Lowest level of a polyomino of 15 squares with repulsive, hard and free walls

· · A B C
D E F G ·
H I J K L
M N · O ·

In the union of these 15 unit squares, a particle has the energy ∫|∇ψ|² + ∮αψ², so that ∂ψ/∂n + αψ = 0 on the boundary. Here α = 0 (free, or Neumann) along the top of L; α = ∞ (hard, ψ = 0) along the right of C; and α = 1 on every other wall. Bound the lowest eigenvalue λ, in the continuum. How does λ respond to a change of one wall?

Bounds are rounded outwards (lower ones down, upper ones up). Gaps come from the printed bounds.

Along a straight run of squares, the energy per unit probability is at least the lowest level of an interval with the same length and end coefficients.

direction | runs | length | α at the ends | level ≥
along x | ABC | 3 | 1, ∞ | 0.6700
along x | DEFG | 4 | 1, 1 | 0.2899
along x | HIJKL | 5 | 1, 1 | 0.2087
along x | MN | 2 | 1, 1 | 0.7401
along x | O | 1 | 1, 1 | 1.7070
along y | AFJ, DHM, EIN | 3 | 1, 1 | 0.4340
along y | BGKO | 4 | 1, 1 | 0.2899
along y | C | 1 | 1, 1 | 1.7070
along y | L | 1 | 0, 1 | 0.7401

No square's two runs are cheaper than K's, so slicing gives λ ≥ 0.4986.

From above, try a piecewise bilinear ψ with these corner values:

 ·  ·  5  8  5  0
 6 10 13 15  8  0
 9 16 19 17 11  6
 9 15 13 10  8  4
 5  8  5  3  3  ·

Summed over A to O, ∫|∇ψ|² = (376 + 316 + 276 + 312 + 270 + 112 + 292 + 256 + 100 + 292 + 262 + 160 + 312 + 376 + 226)/6 = 1969/3 and ∫ψ² = (3970 + 3070 + 516 + 3936 + 7704 + 9268 + 5998 + 5530 + 8974 + 7978 + 4888 + 1972 + 3234 + 3970 + 1408)/36 = 18104/9. The integral of ψ² is 3406/3 where α = 1. So λ ≤ 16125/18104 ≤ 0.8907.

Hersch's method gives each shared edge its own number p, and adds p∫ψ² over that edge to the energy on one side and −p∫ψ² on the other, which changes nothing in total. Each square then separates into intervals with these Robin coefficients at their ends (α at walls), and λ is at least the lowest square's level. The table gives each interval's two coefficients and its ground state, with rounded constants and coordinates measured within the square, and adds up the exact levels, each rounded down.

square | x ends: ground state | y ends: ground state | level ≥
A | (1, 0.167): cos(0.971x − 0.80) | (−0.565, 1): sinh(0.337(1−y) + 0.35) | 0.9421 − 0.1137 = 0.8284
B | (−0.167, 1.277): sin(0.804(1−x) + 0.56) | (−0.391, 1): sin(0.425(1−y) + 0.40) | 0.6465 + 0.1808 = 0.8273
C | (−1.277, ∞): sinh(0.937(1−x)) | (1, 1): cos(1.31y − 0.65) | −0.8785 + 1.7070 = 0.8285
D | (1, −0.333): sin(0.522x + 0.48) | (−0.14, 1): cos(0.745y + 0.19) | 0.2723 + 0.5547 = 0.8270
E | (0.333, −0.127): cos(0.391x − 0.71) | (−0.051, 1): cos(0.821y + 0.062) | 0.1530 + 0.6744 = 0.8274
F | (0.127, 0.195): cos(0.559x − 0.22) | (0.036, 0.565): cos(0.717y − 0.050) | 0.3125 + 0.5145 = 0.8270
G | (−0.195, 1): cos(0.691x + 0.28) | (0.004, 0.391): cos(0.591y − 0.0068) | 0.4775 + 0.3494 = 0.8269
H | (1, −0.249): sin(0.632x + 0.56) | (0.312, 0.14): cos(0.655y − 0.44) | 0.3992 + 0.4291 = 0.8283
I | (0.249, 0.064): cos(0.545x − 0.43) | (0.563, 0.051): cos(0.728y − 0.66) | 0.2972 + 0.5301 = 0.8273
J | (−0.064, 0.219): cos(0.366x + 0.17) | (1, −0.036): cos(0.833y − 0.88) | 0.1339 + 0.6939 = 0.8278
K | (−0.219, 0.448): cos(0.349x + 0.56) | (0.947, −0.004): cos(0.840y − 0.85) | 0.1215 + 0.7060 = 0.8275
L | (−0.448, 1): sin(0.296(1−x) + 0.29) | (1, 0): cos(0.860(1−y)) | 0.0877 + 0.7401 = 0.8278
M | (1, −0.163): cos(0.723x − 0.94) | (1, −0.312): sin(0.552y + 0.50) | 0.5227 + 0.3046 = 0.8273
N | (0.163, 1): cos(0.968x − 0.17) | (1, −0.563): sinh(0.332y + 0.34) | 0.9375 − 0.1101 = 0.8274
O | (1, 1): cos(1.31x − 0.65) | (1, −0.947): sinh(0.938y + 1.7) | 1.7070 − 0.8794 = 0.8276

Hence λ ≥ 0.8269, set by G. Subdividing tightens this. Each row below uses the optimal p on its grid for the lower bound, and Rayleigh–Ritz with piecewise biquadratic functions for the upper one. Graded parts grow as 1:3:5:… from both ends.

parts per side | numbers p | functions | lower | upper | gap/upper | time
1 | 19 | 80 | 0.8275 | 0.8380 | 1.3% | 10 ms
2 equal | 98 | 280 | 0.8325 | 0.8368 | 0.51% | 20 ms
4 graded | 436 | 1040 | 0.8349 | 0.8363 | 0.17% | 50 ms
8 graded | 1832 | 4000 | 0.83580 | 0.83614 | 0.041% | 0.2 s
16 graded | 7504 | 15680 | 0.836036 | 0.836121 | 0.010% | 0.7 s

With a single wall changed, the same two methods give these enclosures of λ, for seven of the 16 walls.

wall | α | lower | upper
top of L | 0 → ∞ | 0.8922 | 0.8954
right of C | ∞ → 0 | 0.8223 | 0.8225
bottom of L | 1 → 0 | 0.8025 | 0.8028
bottom of O | 1 → 0 | 0.8239 | 0.8241
right of N | 1 → 0 | 0.7813 | 0.7816
bottom of C | 1 → 0 | 0.8284 | 0.8286
top of ABC | 1 → 0 | 0.7231 | 0.7233